Local energies of the spin-(1, ½) Ising bond-alternating chain with single-ion anisotropy and a field along x

Each cell n ∈ ℤ has spins aₙ and bₙ of lengths 1 and ½ (ħ = 1), and

H = Σₙ [aᶻₙbᶻₙ + 0.5 bᶻₙaᶻₙ₊₁ + 0.25 (aᶻₙ)² − aˣₙ − bˣₙ].

Bound the ground-state energy per cell, e, by Barta's inequality with Jastrow functions.

Bounds are rounded outwards (lower ones down, upper ones and ⟨H⟩ up), but values after ≈ are rounded to the nearest. Gaps come from the printed bounds.

No off-diagonal element in the z basis is positive. The ground state is then nonnegative, so for any ψ > 0, e is an average of the local energy Hψ/ψ per cell over configurations, and at least its minimum. For spins of length s and z component m, put ψ = φ Π √binomial(2s, s + m). A step from m to m ± 1 then contributes s ∓ m in place of a square root. A pattern lists the sites in the order a₁, b₁, a₂, … and repeats. In patterns, +, 0 and − are m = 1, 0 and −1.

For φ = 1 the local energy is −0.5 on +↑, −2 on +↓, −1.5 on 0↑, −1.25 on +↑+↓ and −1.75 on +↓0↓, and a search of all patterns finds nothing lower than −2.

For φ = Πₙ u^((aᶻₙ)²), lowering aᶻₙ multiplies φ by u^(−2aᶻₙ + 1); lowering bᶻₙ, by 1 (with the values before the move).

pattern | local energy | at u = 9/7
+↑ | 0.5 − u⁻¹ | −0.2778
+↓ | −1 − u⁻¹ | −1.7778
0↑ | −0.5 − u | −1.7857
+↑+↓ | −0.25 − u⁻¹ | −1.0278
+↓0↓ | −0.75 − 0.5(u⁻¹ + u) | −1.7817

Each piece of the local energy depends on at most two consecutive spins, so a configuration is a path through overlapping words, and the lowest is a cycle. The table shows a few, including the lowest from a search of them all, the pattern 0↑, so e ≥ −25/14 ≈ −1.7857.

For φ = Πₙ u^((aᶻₙ)²) v^(2 aᶻₙbᶻₙ) w^(2 bᶻₙaᶻₙ₊₁), lowering aᶻₙ multiplies φ by u^(−2aᶻₙ + 1) v^(−2bᶻₙ) w^(−2bᶻₙ₋₁); lowering bᶻₙ, by v^(−2aᶻₙ) w^(−2aᶻₙ₊₁).

pattern | local energy | at u = 15/16, v = 9/11, w = 13/15
+↑ | 1 − u⁻¹v⁻¹w⁻¹ − 0.5v⁻²w⁻² | −1.4987
+↓ | −0.5 − u⁻¹vw − 0.5v²w² | −1.5078
0↑ | −0.5 − 0.5(uv⁻¹w⁻¹ + uvw) | −1.4934
+↑+↓ | 0.25 − 0.5(u⁻¹v⁻¹w + u⁻¹vw⁻¹) − 0.25(v⁻²w⁻² + v²w²) | −1.4413
+↓0↓−↑0↑ | −0.5u⁻¹vw⁻¹ − 0.25(w⁻² + v² + uv⁻¹w⁻¹ + uvw) | −1.5004

With words of three spins, the search finds no cycle below the pattern +↓, so e ≥ −1.5078.

A matrix-product state of bond dimension 8 gives e ≤ −1.45057. Each row below optimizes one factor for every product of z components of its type and of even degree. Distances count places in the order above. The factors printed above were simplified, so a row of the same type can do better. A gap is the distance to −1.45057 as a fraction of that bound's depth below the infinite-temperature energy of 1/6.

products | factors | e ≥ | gap | some lowest patterns | ⟨H⟩ in ψ | time
one site | 1 | −1.781 | 20% | 0↑, −↑ | −1.314 | 0.01 s
pairs, distance ≤ 1 | 3 | −1.50001 | 3.1% | +↑, 0↑, 0↓ | −1.4479 | 0.01 s
pairs, distance ≤ 2 | 5 | −1.465 | 0.89% | 0↑, 0↓, −↑ | −1.45028 | 0.02 s
pairs, distance ≤ 3 | 7 | −1.4583 | 0.48% | +↑, 0↑, 0↓ | −1.45052 | 0.03 s
pairs, distance ≤ 4 | 9 | −1.4565 | 0.37% | +↓0↓, 0↑−↑, +↓0↑0↓ | −1.45054 | 0.1 s
pairs, distance ≤ 5 | 11 | −1.4563 | 0.35% | +↓0↓, 0↑−↑, +↑+↓0↓ | not computed | 0.5 s
degree ≤ 4, distance ≤ 2 | 9 | −1.4594 | 0.55% | 0↑, −↑, +↓0↓ | −1.45047 | 0.05 s
degree ≤ 4, distance ≤ 3 | 19 | −1.4540 | 0.21% | +↑, 0↑, 0↓ | −1.45056 | 0.2 s

So local energies and that state give −1.4540 ≤ e ≤ −1.45057. The lower bound comes from the optimized factors of the row “degree ≤ 4, distance ≤ 3”, by a separate certificate that is not printed. For comparison, locally translation-invariant density matrices on five spins give e ≥ −1.45144 (0.05 s), a gap of 0.00087, which is 3.9 times narrower than the 0.00343 of local energies. Altogether, with those density matrices, −1.45144 ≤ e ≤ −1.45057.